Rydberg blockade on a king's graph with vacancies (12 atoms), at detuning Δ = 3

12 atoms sit on a square grid of spacing 1 (dots are empty):
  1  2  3  4  5
  .  6  7  .  .
  8  9 10 11 12
A radius of 1.6 blockades 21 pairs: 1–2, 1–6, 2–3, 2–6, 2–7, 3–4, 3–6, 3–7, 4–5, 4–7, 6–7, 6–8, 6–9, 6–10, 7–9, 7–10, 7–11, 8–9, 9–10, 10–11, 11–12. No such pair may be doubly excited. In units of half the Rabi frequency, H = −Σ σˣᵢ − Δk on the allowed configurations, where k counts excited atoms and Δ = 3. Bound the lowest energy E₀.

Bounds, including those on Hψ/ψ, ⟨k⟩ and the cliques' levels, are rounded outwards (lower ones down, upper ones up). Widths come from the printed bounds.

Keeping the blockade only inside the cliques {1}, {2,3,6,7}, {4,5}, {8}, {9,10}, {11,12} enlarges the space, which can only lower the energy. Each clique is then a superatom whose drive grows as √size, with lowest level −(3 + √(9 + 4×4))/2 = −4, −(3 + √(9 + 4×2))/2 > −3.562 and −(3 + √(9 + 4×1))/2 > −3.303, so E₀ ≥ −4 − 3×3.562 − 2×3.303 = −21.292.

Off-diagonal elements are ≤ 0, so E₀ ≥ min Hψ/ψ for any ψ > 0 (Barta). The N(k) configurations with k excitations leave at most F(k) atoms free to be excited. Take ψ = 1.78ᵏ. Then Hψ/ψ (last column) is lowest for an excited set that leaves the most free:
k | N | such a set | its free atoms | F | −k/1.78 − 3k − 1.78F ≥
0 | 1 | {} | {1…12} | 12 | −21.36
1 | 12 | {5} | {1,2,3,6…12} | 10 | −21.37
2 | 45 | {5,12} | {1,2,3,6…10} | 8 | −21.37
3 | 72 | {1,3,5} | {8…12} | 5 | −19.59
4 | 50 | {1,3,5,8} | {10,11,12} | 3 | −19.59
5 | 13 | {1,3,5,8,10} | {12} | 1 | −19.59
6 | 1 | {1,3,5,8,10,12} | {} | 0 | −21.38
So this ψ gives E₀ ≥ −21.38. From above, ψ = 5.8ᵏ weights the rows by N×33.64ᵏ, mostly k = 4 (3.1%), k = 5 (27.0%) and k = 6 (69.8%). The unrounded weights give ⟨k⟩ ≥ 5.664, so E₀ ≤ −(3 + 2/5.8)⟨k⟩ ≤ −18.94.

Now let ψ be any function of k. Barta gives E₀ ≥ −20.21 if every ratio r(k) = ψ(k+1)/ψ(k) has F(k)r(k) ≤ 20.21 − 3k − k/r(k−1). Rounding each down:
  r(0) = 20.21/12 → 1.684
  r(1) = (20.21 − 3 − 1/1.684)/10 → 1.661
  r(2) = (20.21 − 6 − 2/1.661)/8 → 1.625
  r(3) = (20.21 − 9 − 3/1.625)/5 → 1.872
  r(4) = (20.21 − 12 − 4/1.872)/3 → 2.024
  r(5) = (20.21 − 15 − 5/2.024)/1 → 2.739
and finally 20.21 − 18 − 6/2.739 ≈ 0.019 ≥ 0. This is a tridiagonal eigenproblem with squared off-diagonals (k+1)F(k) = 12, 20, 24, 20, 15, 6. Rayleigh's upper bound replaces F(k) by its mean (k+1)N(k+1)/N(k), giving 12, 2²×45/12 ≈ 15.0, 3²×72/45 ≈ 14.4, 4²×50/72 ≈ 11.1, 5²×13/50 ≈ 6.50, 6²×1/13 ≈ 2.77.

Or each excited atom brings its own factor:
atoms | neighbours | factor | true occupation ≈
5, 12 | 5: {4} | 2.94 | 0.91
1, 8 | 1: {2,6} | 2.94 | 0.91
4, 11 | 4: {3,5,7} | 0.51 | 0.001
2, 9 | 2: {1,3,6,7} | 0.49 | 0.001
3, 10 | 3: {2,4,6,7} | 2.93 | 0.91
6 | 6: {1,2,3,7,8,9,10} | 0.14 | <0.0001
7 | 7: {2,3,4,6,9,10,11} | 0.27 | 0.001
Of the 194 configurations, none is worse than the first of these three:
  {4,6,11} excited, none free: −9 − 2/0.51 − 1/0.14 ≥ −20.065
  {1,5,7,8,12} excited, none free: −15 − 4/2.94 − 1/0.27 ≥ −20.065
  {1,3,5,8,10,12} excited, none free: −18 − 4/2.94 − 2/2.93 ≥ −20.044
So E₀ ≥ −20.065, against −21.38 with one factor.

Barta's and Rayleigh's bounds, each optimized separately, with parameters counted after symmetry and widths relative to the 1.82714 that driving provably gains below −18:
  ψ(k), from the two tridiagonal eigenvalues (6 parameters): [−20.2007, −18.9759], 67%
  a factor per excited atom (7 parameters): [−20.0411, −19.8267], 12%
  × a function of k (12 parameters): [−19.8723, −19.8268], 2.5%
  × a factor per free atom (17 parameters): [−19.8289, −19.8271], 0.099%
  × pair factors at distance 2 in the blockade graph (29 parameters): [−19.82810, −19.82713], 0.053%
  eigenvector (all 194 configurations): [−19.82715, −19.82714]

Eigenvectors also give E₀ ≥ −18.4658 at Δ = 2.75 and −21.206 at 3.25. By concavity in Δ, the ground state's ⟨k⟩ lies between 4(19.82714 − 18.4658) = 5.44536 and 4(21.206 − 19.82714) = 5.51544. So a measurement finds the one maximum independent set with probability ≥ ⟨k⟩ − 5 ≥ 0.44536 (numerically 0.58).